The first gap of the optical superlattice −3 cos 4x − 2.5 cos 6x + 2 cos 8x

An atom on the infinite line has H = −d²/dx² + V with V = −3 cos 4x − 2.5 cos 6x + 2 cos 8x, of period π, in recoil units. Bound the gap between bands 1 and 2.

Bounds are rounded outwards (lower ones down, upper ones up). Percentages, and bounds on the gap for this V, come from the printed numbers.

V is even, so by Floquet theory gap n lies between the levels aₙ and bₙ that grow out of cos nx and sin nx. Here they are a₁ and b₁, of antiperiod π. Subdividing the period proves V ≥ v = −3.78, against −7.5 from the amplitudes alone.

a₁ is the lowest level among cos x, cos 3x, cos 5x, …, where
V cos x = −1.5 cos 3x − 2.75 cos 5x − 0.25 cos 7x + cos 9x
V cos 3x = −1.5 cos x − 1.25 cos 3x + cos 5x − 1.5 cos 7x − 1.25 cos 9x + cos 11x
V cos 5x = −2.75 cos x + cos 3x − 1.5 cos 9x − 1.25 cos 11x + cos 13x
V cos 7x = −0.25 cos x − 1.5 cos 3x − 1.5 cos 11x − 1.25 cos 13x + cos 15x
Twice the mean of f(H − E)g, for f and g up to cos 7x, is the matrix

  [1 − E, −1.5, −2.75, −0.25]
  [−1.5, 7.75 − E, 1, −1.5]
  [−2.75, 1, 25 − E, 0]
  [−0.25, −1.5, 0, 49 − E]

At E = 0.422 its pivots in Gaussian elimination (exact in sign) are 0.578, 3.44, 0.532 and −0.423. As one is negative, min–max gives a₁ < 0.422. On the omitted waves H − E ≥ q² + v − E, where q ≥ 9 is the wave number. So the Schur complement is at least the matrix minus Σ uuᵀ/(q² + v − E), with u each wave's column of couplings. For the lower bound take E = 0.417:

omitted | u | denominator
cos 9x | (1, −1.25, −1.5, 0) | 81 − 3.78 − 0.417 = 76.803
cos 11x | (0, 1, −1.25, −1.5) | 121 − 3.78 − 0.417 = 116.803
cos 13x | (0, 0, 1, −1.25) | 169 − 3.78 − 0.417 = 164.803
cos 15x | (0, 0, 0, 1) | 225 − 3.78 − 0.417 = 220.803

The entries that change are
(1, 1): 0.583 − 1/76.803 ≈ 0.569980
(1, 2): −1.5 + 1.25/76.803 ≈ −1.483725
(1, 3): −2.75 + 1.5/76.803 ≈ −2.730470
(2, 2): 7.333 − 1.5625/76.803 − 1/116.803 ≈ 7.304094
(2, 3): 1 − 1.875/76.803 + 1.25/116.803 ≈ 0.986289
(2, 4): −1.5 + 1.5/116.803 ≈ −1.487158
(3, 3): 24.583 − 2.25/76.803 − 1.5625/116.803 − 1/164.803 ≈ 24.534259
(3, 4): 0 − 1.875/116.803 + 1.25/164.803 ≈ −0.008468
(4, 4): 48.583 − 2.25/116.803 − 1.5625/164.803 − 1/220.803 ≈ 48.549727

The pivots become 0.570, 3.44, 0.567 and 2.84. As none is negative, a₁ ≥ 0.417.

b₁ is the lowest level among sin x, sin 3x, sin 5x, …, where
V sin x = 1.5 sin 3x − 0.25 sin 5x − 2.25 sin 7x + sin 9x
V sin 3x = 1.5 sin x + 1.25 sin 3x − sin 5x − 1.5 sin 7x − 1.25 sin 9x + sin 11x
V sin 5x = −0.25 sin x − sin 3x − 1.5 sin 9x − 1.25 sin 11x + sin 13x
V sin 7x = −2.25 sin x − 1.5 sin 3x − 1.5 sin 11x − 1.25 sin 13x + sin 15x
Up to sin 7x the matrix is

  [1 − E, 1.5, −0.25, −2.25]
  [1.5, 10.25 − E, −1, −1.5]
  [−0.25, −1, 25 − E, 0]
  [−2.25, −1.5, 0, 49 − E]

At E = 0.681 its pivots are 0.319, 2.52, 24.1 and −0.561. As one is negative, b₁ < 0.681. For the lower bound take E = 0.661:

omitted | u | denominator
sin 9x | (1, −1.25, −1.5, 0) | 81 − 3.78 − 0.661 = 76.559
sin 11x | (0, 1, −1.25, −1.5) | 121 − 3.78 − 0.661 = 116.559
sin 13x | (0, 0, 1, −1.25) | 169 − 3.78 − 0.661 = 164.559
sin 15x | (0, 0, 0, 1) | 225 − 3.78 − 0.661 = 220.559

The entries that change are
(1, 1): 0.339 − 1/76.559 ≈ 0.325938
(1, 2): 1.5 + 1.25/76.559 ≈ 1.516327
(1, 3): −0.25 + 1.5/76.559 ≈ −0.230407
(2, 2): 9.589 − 1.5625/76.559 − 1/116.559 ≈ 9.560012
(2, 3): −1 − 1.875/76.559 + 1.25/116.559 ≈ −1.013767
(2, 4): −1.5 + 1.5/116.559 ≈ −1.487131
(3, 3): 24.339 − 2.25/76.559 − 1.5625/116.559 − 1/164.559 ≈ 24.290129
(3, 4): 0 − 1.875/116.559 + 1.25/164.559 ≈ −0.008490
(4, 4): 48.339 − 2.25/116.559 − 1.5625/164.559 − 1/220.559 ≈ 48.305667

The pivots become 0.326, 2.51, 24.1 and 0.454. As none is negative, b₁ ≥ 0.661.

So 0.239 ≤ b₁ − a₁ ≤ 0.264. With other numbers of waves in each sector:

waves | a₁ | b₁ | uncertainty/gap | time
1 | [0.17, 1.01] | [0.40, 1.01] | 592% | 2 ms
2 | [0.36, 0.69] | [0.65, 0.77] | 184% | 2 ms
3 | [0.416, 0.428] | [0.65, 0.77] | 54% | 2 ms
4 | [0.4173, 0.4220] | [0.661, 0.681] | 10% | 2 ms
5 | [0.417550, 0.417629] | [0.66262, 0.66305] | 0.21% | 2 ms
6 | [0.417550, 0.417612] | [0.662641, 0.662662] | 0.034% | 2 ms
7 | [0.4175519, 0.4175540] | [0.662641, 0.662658] | 0.0078% | 2 ms
8 | [0.41755195, 0.41755209] | [0.6626420, 0.6626432] | 0.00055% | 2 ms

The gap therefore lies in [0.24508991, 0.24509125]. Against b₁ ≈ 0.662642 (from a more precise calculation), the upper bound from four waves, 0.680049, is 0.017407 too high and the lower one, 0.661785, is 0.000857 too low. Using the smallest denominator throughout would leave it 0.001097 too low. Aronszajn's projection of V − v on the same waves leaves it 0.000441 too low.

A band's Wannier function is centred on x = 0 if its two edges have the same parity, and on π/2 otherwise (Kohn, Zak). Certified with up to 24 waves, and rounded outwards:

band | bottom | top | centre
1 | a₀ ≥ −0.38 | a₁ ≤ 0.42 | 0
2 | b₁ ≥ 0.66 | a₂ ≤ 2.36 | π/2
3 | b₂ ≥ 5.10 | a₃ ≤ 7.86 | π/2

Changing one amplitude:

amplitude of cos 8x | a₁ − b₁
−2 | [−0.563, −0.562]
0 | [−0.402, −0.401]
1 | [−0.323, −0.322]
2 | [−0.246, −0.245]
4 | [−0.0931, −0.0930]
6 | [0.0535, 0.0536]

The change of sign proves that gap 1 closes for some amplitude between 4 and 6.